Is there a gap in a weighted Motzkin chain?

Each site of an infinite chain has the states |0⟩, |u⟩, |d⟩, and H = Σhᵢ, where hᵢ acts on 2 consecutive sites as P₁ + P₂ + P₃ + P₄, with orthogonal projectors on
P₁: |0u⟩ − |u0⟩
P₂: |d0⟩ − 3|0d⟩
P₃: 2|00⟩ − 3|ud⟩
P₄: |du⟩
Bound Δ, the infimum of the positive spectrum over all finite defects and domain walls between zero-energy states.

Lower bounds on the levels εₘ are rounded down.

The moves conserve the count N(u) − N(d). Up to period 3, the repeating patterns on which no term acts are u and d.

On 3 sites, h₁+h₂ splits the strings on which it acts into connected classes:
000 0ud u0d ud0: [[80,−60,0,−60], [−60,155,−65,0], [0,−65,182,−39], [−60,0,−39,103]]/130, characteristic polynomial 3380x⁴ − 13520x³ + 17035x² − 7030x + 144, eigenvalues 0.0216, 0.947, 1.05, 1.98
00u 0u0 u00 uud udu: [[21,−13,0,0,−12], [−13,26,−13,0,0], [0,−13,21,−12,0], [0,0,−12,18,0], [−12,0,0,0,44]]/26, characteristic polynomial (x − 1)(676x⁴ − 2704x³ + 3211x² − 1014x + 36), eigenvalues 0.0405, 0.426, 1, 1.57, …
00d 0d0 udd d00 dud: [[157,−39,−60,0,0], [−39,130,0,−39,0], [−60,0,90,0,0], [0,−39,0,53,−60], [0,0,0,−60,220]]/130, characteristic polynomial (x − 1)(16900x⁴ − 67600x³ + 82979x² − 30758x + 2916), eigenvalues 0.145, 0.401, 1, 1.60, …
0uu u0u uu0: [[1,−1,0], [−1,2,−1], [0,−1,1]]/2, eigenvalues 0, 1/2, 3/2
0du d0u du0: [[19,−3,0], [−3,6,−5], [0,−5,15]]/10, characteristic polynomial (x − 2)(20x² − 40x + 11), eigenvalues (10 − 3√5)/10, (10 + 3√5)/10, 2
0dd d0d dd0: [[9,−3,0], [−3,10,−3], [0,−3,1]]/10, eigenvalues 0, 7/10, 13/10
duu (and 1 more with this spectrum): 1

Lower bounds. Let εₘ be the least nonzero level of m consecutive terms with open ends. Terms more than 1 apart commute, so their products are ≥ 0, and ‖h‖ ≤ 1. Squaring the block and adding its translates, as Knabe did, then gives Δ ≥ (mεₘ − 1)/(m − 1), which no length below makes positive. A semidefinite program also looks for a γ for which H² − γH splits into positive m-term pieces and positive distant products, so Δ ≥ γ.
m | largest matrix | εₘ ≥ | in the class of | unknowns in the program | γ | seconds
2 | 5 | 0.0215 | 000 | 4 | fails (≈ −0.84) | 0.02
3 | 12 | 0.0438 | 00uu | 54 | none | 0.03
4 | 30 | 0.0408 | 00uuu | 371 | none | 0.1
5 | 76 | 0.0366 | 00uuuu | – | not run | 0.03
6 | 196 | 0.0323 | 00uuuuu | – | not run | 0.1

Upper bounds. H maps a finite defect in such patterns only to other shapes and positions of it, and any positive level among these is at least Δ (z is the Bloch phase per step, tried at ±1). A search of hundreds of defects for low levels gave these examples:
- …ddd uuu… cannot move. On it H = 1.
- …ddd 0 ddd… only hops, in steps of 1. On it 10H = 10 − 3z − 3z⁻¹. At z = 1 this is 2/5.
- …uuu 0 uuu… only hops, in steps of 1. On it 2H = 2 − z − z⁻¹. Its rank is 0 at z = 1 but 1 at z = −1. So a band rises continuously from zero, as about 0.50 times the squared change in wave number.

Hence Δ = 0, and no block of any length could give a positive bound.